Exactly solvable pieces for the spin-1 Heisenberg model on the breathing pyrochlore lattice, J = (1/4, 1)

Spins 1 sit on the infinite breathing pyrochlore lattice. Its 3D cell has four sites (A1 to A4), and A2(0,0,1) is A2 shifted by (0,0,1) cells. Each cell's twelve bonds form two symmetry classes:
class 1, J₁ = 1/4: A1–A2, A1–A3, A1–A4, A2–A3, A2–A4, A3–A4 (making tetrahedra)
class 2, J₂ = 1: A1–A2(0,0,1), A1–A3(0,−1,0), A1–A4(−1,0,0), A2–A3(0,−1,−1), A2–A4(−1,0,−1), A3–A4(−1,1,0) (making tetrahedra)
H = Σ J Sᵢ·Sⱼ counts each bond once, with ħ = 1. Bound the ground-state energy per site, e.

Decimal bounds are rounded outwards (lower ones down, upper ones up). Gaps and percentages come from the printed numbers.

Let cₖ be the mean of ⟨S·S⟩ over class k. The classes have 3/2 and 3/2 bonds per site, so e = (3/8)c₁ + (3/2)c₂. An operator inequality on a small piece, averaged over its symmetry copies, constrains c₁ and c₂ in any state. Minimizing e under such constraints gives a lower bound. A piece's sites are numbered as listed, and a sum of spins shares its letter with its quantum number.

Single bonds allow −2 ≤ c₁, c₂ ≤ 1, so e ≥ −15/4, with the optimum c = (−2, −2).

Stars.
(a) On the three-arm star {A1, A2(0,0,1), A3(0,−1,0), A4(−1,0,0)}, K = S₂+S₃+S₄ and T = S₁+K give S₁·K = (1/2)T(T+1) − (1/2)K(K+1) − 1, with minimum −4 at (K, T) = (3, 2) (next −3 at (2, 1), then −2 at (1, 0)). Its three bonds of class 2 give 3c₂ ≥ −4, which the last optimum's −6 violates.
(b) On the four-arm star {A1, A2, A2(0,0,1), A3(0,−1,0), A4(−1,0,0)}, K = S₂+S₃+S₄+S₅ and T = S₁+K give S₁·K = (1/2)T(T+1) − (1/2)K(K+1) − 1, with minimum −5 at (K, T) = (4, 3) (next −4 at (3, 2), then −3 at (2, 1)). Its bonds 1–2 (class 1) and 1–3, 1–4, 1–5 (class 2) give c₁ + 3c₂ ≥ −5, which the last optimum's −8 violates.
By (a) and (b), e = (1/8)(3c₂) + (3/8)(c₁ + 3c₂) ≥ −1/2 − 15/8 = −19/8, now at c = (−1, −4/3).

Simplices.
(c) On the tetrahedron {A1, A2(0,0,1), A3(0,−1,0), A4(−1,0,0)}, T = S₁+S₂+S₃+S₄ gives S₁·S₂ + S₁·S₃ + S₁·S₄ + S₂·S₃ + S₂·S₄ + S₃·S₄ = (1/2)T(T+1) − 4, with minimum −4 at T = 0 (next −3 at 1, then −1 at 2). Its six bonds of class 2 give 6c₂ ≥ −4, which the last optimum's −8 violates.
(d) The tetrahedron {A1, A2, A3, A4} has the levels of (c). Its six bonds of class 1 give 6c₁ ≥ −4, which the last optimum's −6 violates.
By (c) and (d), e = (1/4)(6c₂) + (1/16)(6c₁) ≥ −1 − 1/4 = −5/4, now at c = (−2/3, −2/3).

Complete multipartite pieces gain nothing, as c = (−2/3, −2/3) still satisfies both inequalities kept for these pieces: 4c₁ ≥ −6, from equal weights on the square {A1, A2, A3, A4} (opposite corners first); and 4c₂ ≥ −6, from equal weights on the square {A1, A2(0,0,1), A3(0,−1,0), A4(−1,0,0)} (opposite corners first).

Pieces with weighted inner bonds.
(e) On the 7-site piece {A1, A2, A3, A4, A2(0,0,1), A3(0,−1,0), A4(−1,0,0)}, K = S₂+S₃+S₄, L = S₅+S₆+S₇, M = K+L and T = S₁+M give 2S₁·M + S₅·S₆ + S₅·S₇ + S₆·S₇ + S₂·S₃ + S₂·S₄ + S₃·S₄ = T(T+1) − M(M+1) + (1/2)L(L+1) + (1/2)K(K+1) − 8, with minimum −10 at (K, L, M, T) = (1, 1, 2, 1), (1, 2, 3, 2) and (2, 2, 4, 3) (next −9), up to swapping like groups of sites. Its six class-1 and six class-2 bonds, counted with their weights, give 9c₁ + 9c₂ ≥ −10, which the last optimum's −12 violates.
By (c) and (e), e = (3/16)(6c₂) + (1/24)(9c₁ + 9c₂) ≥ −3/4 − 5/12 = −7/6, now at c = (−4/9, −2/3).

Trial states give upper bounds.
Put A3 and A4 down and A1 and A2 up in every cell. Then 4 of 6 and 4 of 6 bonds are antiparallel, so c = (−1/3, −1/3) and e ≤ −5/8 = −0.625.
Or isolate the bonds {A1, A2(0,0,1)} and {A3, A4(−1,1,0)}, repeated in every cell. Rotation-averaged ground states make all other bonds vanish. So e ≤ (−2 × 2)/4 = −1.

Each row keeps the pieces above it, except in the last column. Gaps run from the exact fractions above to the −1 of the product of pieces, relative to its magnitude.
pieces added | inequalities kept for these pieces (the strongest for each left side) | e ≥ | gap | e ≥ from these and single bonds
single bonds | 4 | −3.7500 | 275% | −3.7500
stars | 7 | −2.3750 | 138% | −2.3750
simplices | 2 | −1.2500 | 25% | −1.2500
complete multipartite pieces | 2 | −1.2500 | 25% | −2.8125
pieces with weighted inner bonds | 46 | −1.1667 | 17% | −1.1667
The last column also rests on:
  9c₂ ≥ −6, from weights 2 (2–3, 2–4, 3–4) and 1 (1–2, 1–3, 1–4) on the tetrahedron {A1, A2(0,0,1), A3(0,−1,0), A4(−1,0,0)}
  for complete multipartite pieces, e = (3/32)(4c₁) + (3/8)(4c₂) ≥ −9/16 − 9/4 = −45/16
  for pieces with weighted inner bonds, e = (1/8)(9c₂) + (1/24)(9c₁ + 9c₂) ≥ −3/4 − 5/12 = −7/6
Of the inequalities kept in all rows together, 49 aren't printed above, as no bound in the table needs them.

So −1.1667 ≤ e ≤ −1.0000. The product of pieces, with c = (0, −2/3), leaves slack 0 in (c) and 4 in (e). Multiplied by 3/16 and 1/24, that is 0% and 100% of the gap of 1/6. With e ≤ −1, single bonds and the lettered inequalities force −0.593 ≤ c₁ ≤ 0.000; −0.667 ≤ c₂ ≤ −0.518.

Varying J₁ alone needs no new inequality. The bound is then a broken line:
J₁ | optimal c | e ≥
0 to 1 | (−4/9, −2/3) | −1 − (2/3)J₁
1 to 2 | (−2/3, −4/9) | −2/3 − J₁